A bulk donor with Rashba coupling

In effective atomic units, H = ½p² + (σ_xp_y − σ_yp_x) − 1/r, with Pauli matrices σ. Enclose E, the lowest level with J_z = L_z + σ_z/2 = 5/2 and odd parity in z, in the 3D continuum.

Bounds are rounded outwards (lower ones down, upper ones up). Gaps and percentages come from the printed numbers.

Without the attraction, H₀ has the lowest band ½p² − √(p_y² + p_x²). Its minimum is at |p| = 1, where the energy is E₀ = −1²/2 = −0.5.

Absorbing the coupling into a matrix gauge field costs at most (1 + 1)/2, so the diamagnetic inequality in z > 0 gives E ≥ −0.125 − 1 = −1.125. Giving 0.1p² to the attraction puts its lowest level in this sector, n = 4, at −0.03125/0.2. Then the band of H₀ − 0.1p² starts at −1²/1.6 = −0.625. Together, E ≥ −0.7813. From above, the trial function r³ e^(−λr) with nℓ, m, spin = 4f, 2, ↑ has ⟨H⟩ = 0.5λ² − 0.25λ, and λ = 0.25 gives E ≤ −0.0312.

To prove E ≥ ε, show that H − ε has no negative eigenvalue. For a share t of the kinetic energy, write H − ε = [t(p² + λ²)/2 − 1/r] + W. The bracket is diagonal in the Sturmians, which are Coulomb functions with the common exponent λ and ⟨1/r⟩ = 1. Its entries are tλn − 1, with n = radial nodes + ℓ + 1, so only the first few are negative. If W ≥ 0, then W ≥ WP(PWP)⁻¹PW for any projector P (Aronszajn), and with P on a few Sturmians that leaves a finite matrix. For one function φ, with w = ⟨s, Wφ⟩ on each Sturmian s, the determinant changes sign, so that one negative eigenvalue is lifted, if ⟨φ, Wφ⟩ + Σw²/(tλn − 1) < 0. Sturmians left out of a table have w = 0.

Take t = 0.19, λ = 1.2 and ε = −0.76. Then the band of H₀ − 0.095p² starts at −1²/1.62 = −50/81. That is at least ε + tλ²/2 = −0.6232, so W ≥ 0. For the single Sturmian φ with nℓ, m, spin = 4f, 2, ↑,
  Wφ = [3.888/r + 0.04 + (σ_xp_y − σ_yp_x)]φ.
The table has each operator's element between s and φ at λ = 1. By scaling, w is their sum with the weights 0.04/1.2 ≈ 0.033333 and 1, plus 3.888 for s = φ.
s (nℓ, m, spin) | overlap | σ_xp_y − σ_yp_x | w | tλn − 1 | w²/(tλn − 1)
4f, 2, ↑ | 4 | 0 | 4.021 | −0.088 | −183.7
5f, 2, ↑ | −√2 | 0 | −0.04714 | 0.14 | 0.016
5g, 3, ↓ | 0 | −2√3 | −3.464 | 0.14 | 85.71
The last column and ⟨φ, Wφ⟩ = 4.021 add up to −94 < 0. That lifts the bracket's only negative entry, so E ≥ −0.76.

Now P takes all Sturmians with n ≤ N. The upper bound is Rayleigh–Ritz's in the same shells, with its own λ, and both are checked in interval arithmetic.
N | functions | λ | t | lower | upper | gap/binding | seconds, given λ
4 | 1 | 1.2 | 0.19 | −0.76 | −0.03 | 5.9 | 0.008
5 | 3 | 1.2 | 0.16 | −0.711 | −0.50 | 1.7 | 0.008
6 | 6 | 1.2 | 0.142 | −0.687 | −0.538 | 1.2 | 0.01
8 | 15 | 1.2 | 0.12 | −0.655 | −0.599 | 0.45 | 0.008
10 | 28 | 1.2 | 0.105 | −0.637 | −0.6164 | 0.17 | 0.01
13 | 55 | 1.2 | 0.098 | −0.6260 | −0.6229 | 0.025 | 0.01
17 | 105 | 1.2 | 0.097 | −0.624146 | −0.623968 | 0.0014 | 0.02
23 | 210 | 1.2 | 0.097 | −0.62404799 | −0.62404616 | 1.5e-5 | 0.05
31 | 406 | 1.2 | 0.097 | −0.6240470818 | −0.6240470789 | 2.3e-8 | 0.2
The binding energy obeys 0.1240470789 ≤ E₀ − E ≤ 0.1240470818, and relative gaps use its lower end. The earlier lower bounds fall short of the best upper one by 404% (diamagnetic inequality), 127% (shared kinetic energy) and 110% (one-function projection).

Perturbation theory from −1/32 adds −3 (ℓ = 4) at second order. Its total, −3.03, is below the best lower bound by 1940% of the binding energy.

Keeping only the lowest angular momenta, at N = 23 and the same λ, with t searched afresh:
max ℓ | its weight in ψ at N = 31 (uncertified) | lower | upper
3 | 0.2232 | −0.76 | −0.03
4 | 0.2690 | −0.711 | −0.51
5 | 0.1709 | −0.685 | −0.551
6 | 0.1483 | −0.669 | −0.593
7 | 0.0758 | −0.655 | −0.604

The best Ritz function's moments (uncertified), with the first trial's in brackets, are ⟨1/r⟩ ≈ 0.193 (0.0625), ⟨r⟩ ≈ 5.87 (18.0), ⟨σ_xp_y − σ_yp_x⟩ ≈ −1.06 (0) and ⟨σ_z⟩ ≈ 0.0111 (1.00).

Other levels, bounded the same way:
sector | level | lower | upper | level − E ≥ | ≤
J_z = 1/2, even in z | 1 | −1.22329 | −1.22324 | −0.59925 | −0.59919
J_z = 3/2, even in z | 1 | −0.85307 | −0.85306 | −0.22903 | −0.22901
J_z = 5/2, even in z | 1 | −0.74157 | −0.74156 | −0.11753 | −0.11751

The sector's lowest level of H + g(σ_xp_y − σ_yp_x) is concave in g, and its slope is the mean ⟨σ_xp_y − σ_yp_x⟩. So the chords between lower bounds at ±g and E ≤ −0.6240470789 enclose that mean.
g | lower at g | lower at −g | mean ≥ | ≤
0.3 | −0.9837109050 | −0.3498981748 | −1.20 | −0.91
0.03 | −0.6561377453 | −0.5928122688 | −1.070 | −1.041
0.003 | −0.6272176075 | −0.6208851148 | −1.0569 | −1.0539